Eight s and d bosons between the U(5), O(6) and SU(3) limits: the lowest L = 4 level

In the interacting boson model of a nucleus, eight bosons occupy one s and five d states. With n_d the number of d bosons, d̃_m = (−1)^m d_(−m) and T_k = [d† × d̃] coupled to rank k,
H = 40 n_d − Q·Q + 2 T₃·T₃, Q = d†s + s†d̃ − 0.4 (√7/2) T₂,
in units of the quadrupole strength. Bound E, the lowest energy with angular momentum L = 4.

After allowing for any numerical error, bounds are rounded outwards (lower ones down, upper ones up), and gaps come from the printed numbers. In the pair matrices, diagonal elements are rounded down, and the others away from zero.

Q = 0.6 Q′ + 0.4 Q″ mixes generators of O(6) and SU(3), so Q·Q = 0.6 Q′·Q′ + 0.4 Q″·Q″ − 0.42 T₂·T₂. In the labels σ of O(6) and τ of O(5), Q′·Q′ = σ(σ + 4) − τ(τ + 3), while Q″·Q″ = C/2 − 3L(L + 1)/8 with the SU(3) Casimir C = λ² + μ² + λμ + 3λ + 3μ, and T₂·T₂ = [4n_d(n_d + 5) − 4τ(τ + 3) + L(L + 1)]/14. Also T₃·T₃ = τ(τ + 3)/2 − L(L + 1)/10. So at L = 4, H = f − 0.6 σ(σ + 4) − 0.2 C, with f = 40.6 n_d + 0.12 n_d² + 1.48 τ(τ + 3) − 0.4, and E is at least the sum of the parts' minima. This L allows τ = 2, 3, 4, 5, 6, … with n_d = τ, τ + 2, …, and f is least at n_d = 2, τ = 2. With σ ≤ 8 and C ≤ 16·19 (at λ = 16, μ = 0), E ≥ 96.08 − 57.6 − 60.8 ≥ −22.32. The first two parts both conserve τ, and together are tridiagonal in n_d, since σ(σ + 4) = 8·12 − P†P with P = d̃·d̃ − s². At τ = 2 the diagonal is (56.48, 139.12, 232.32, 336.08) and the off-diagonal −0.6·(√540, √528, √156), with no eigenvalue below 54.16. Next, τ = 3 has none below 101.74, τ = 4 none below 153.76 and τ = 5 none below 210.14, nor do the remaining τ. So E ≥ 54.16 − 60.8 ≥ −6.64.

H is also a sum over 28 pairs, once one-body terms are shared among 7 partners. On the pair states (s², d²) of spin 0, (sd, d²) of spin 2 and d² of spin 4, the pair Hamiltonian, rounded so that its lowest eigenvalues can only fall, is [−1.4286, −4.4722; −4.4722, 5.7028], [3.2171, 1.4967; 1.4967, 15.1828] and 12.1028, with lowest eigenvalues ≥ −3.5826, 3.0327 and 12.1028. So E ≥ 28·(−3.5826) ≥ −100.32. Fixing ⟨L·L⟩ = 20 gives −34.48. That optimum is no state, since its unrounded moments give ⟨|d†s − s†d̃|²⟩ ≈ −6.0 and ⟨T₃·T₃⟩ ≈ −0.34.

Squares of one-body operators can't be negative, so they can be subtracted from H first, as can any multiple of L·L − 20, which vanishes in this sector. The best choice, rounded, is O₁†·O₁ + 1.34 (L·L − 20), with O₁ = −0.4 d†s + 1.7 s†d̃. The pair matrices become [−0.7, −1.4311; −1.4311, 19.6171], [−0.5515, 1.4967; 1.4967, 21.0571] and −0.7829, with lowest eigenvalues ≥ −0.8004, −0.6547 and −0.7829. So E ≥ 28·(−0.8004) ≥ −22.42. Unrounded, the bound is −22.19. Reoptimized, it falls to −34.17 without the squares of rank 2, while any other one kind can be left out to these digits.

The lowest L = 4 states of the three symmetry limits, and diagonalization (75 states), give upper bounds. The relaxations' moments are uncertified.
source | bound on E | ⟨n_d⟩ | ⟨n_d²⟩ | ⟨Q·Q⟩ | ⟨T₃·T₃⟩
U(5) vibrator | ≤ 29.29 | 2.00 | 4.00 | 56.72 | 3.00
O(6) γ-soft rotor | ≤ 64.39 | 3.67 | 15.25 | 88.29 | 3.00
SU(3) rotor | ≤ 125.24 | 5.20 | 28.82 | 95.90 | 6.57
diagonalization | ≤ 21.25 | 2.20 | 5.18 | 72.88 | 3.12
with squares (30 ms) | ≥ −22.19 | 0.79 | 5.29 | 55.92 | 1.16
pairs and L·L (20 ms) | ≥ −34.48 | 1.11 | 8.91 | 78.34 | −0.34
So −6.64 ≤ E ≤ 21.25, with the lower bound from the tridiagonal matrices. Relative to the quadrupole energy 72.88, the gaps are 60% for the separate Casimirs, 38% for the tridiagonal bound, 76% for pairs with ⟨L·L⟩ fixed and 60% with squares. Those last two fix only the mean of L·L, and mixing 5/68 of the true L = 16 level into the L = 0 one meets that at the energy (5/68)·338.88 + (63/68)·(−48.63) ≈ −20.14, which no positivity condition could exclude.

Two lower bounds and the upper bound, for even L up to 8:
L | tridiagonal | with squares | E ≤
0 | −87.57 | −48.85 | −48.63
2 | −49.38 | −40.88 | −16.19
4 | −6.64 | −22.19 | 21.25
6 | 40.50 | 7.21 | 63.48
8 | 91.92 | 47.68 | 110.24
E(2) − E(0) lies between 7.75 and 32.66, and the ratio [E(4) − E(0)]/[E(2) − E(0)] between 1.29 and 9.02.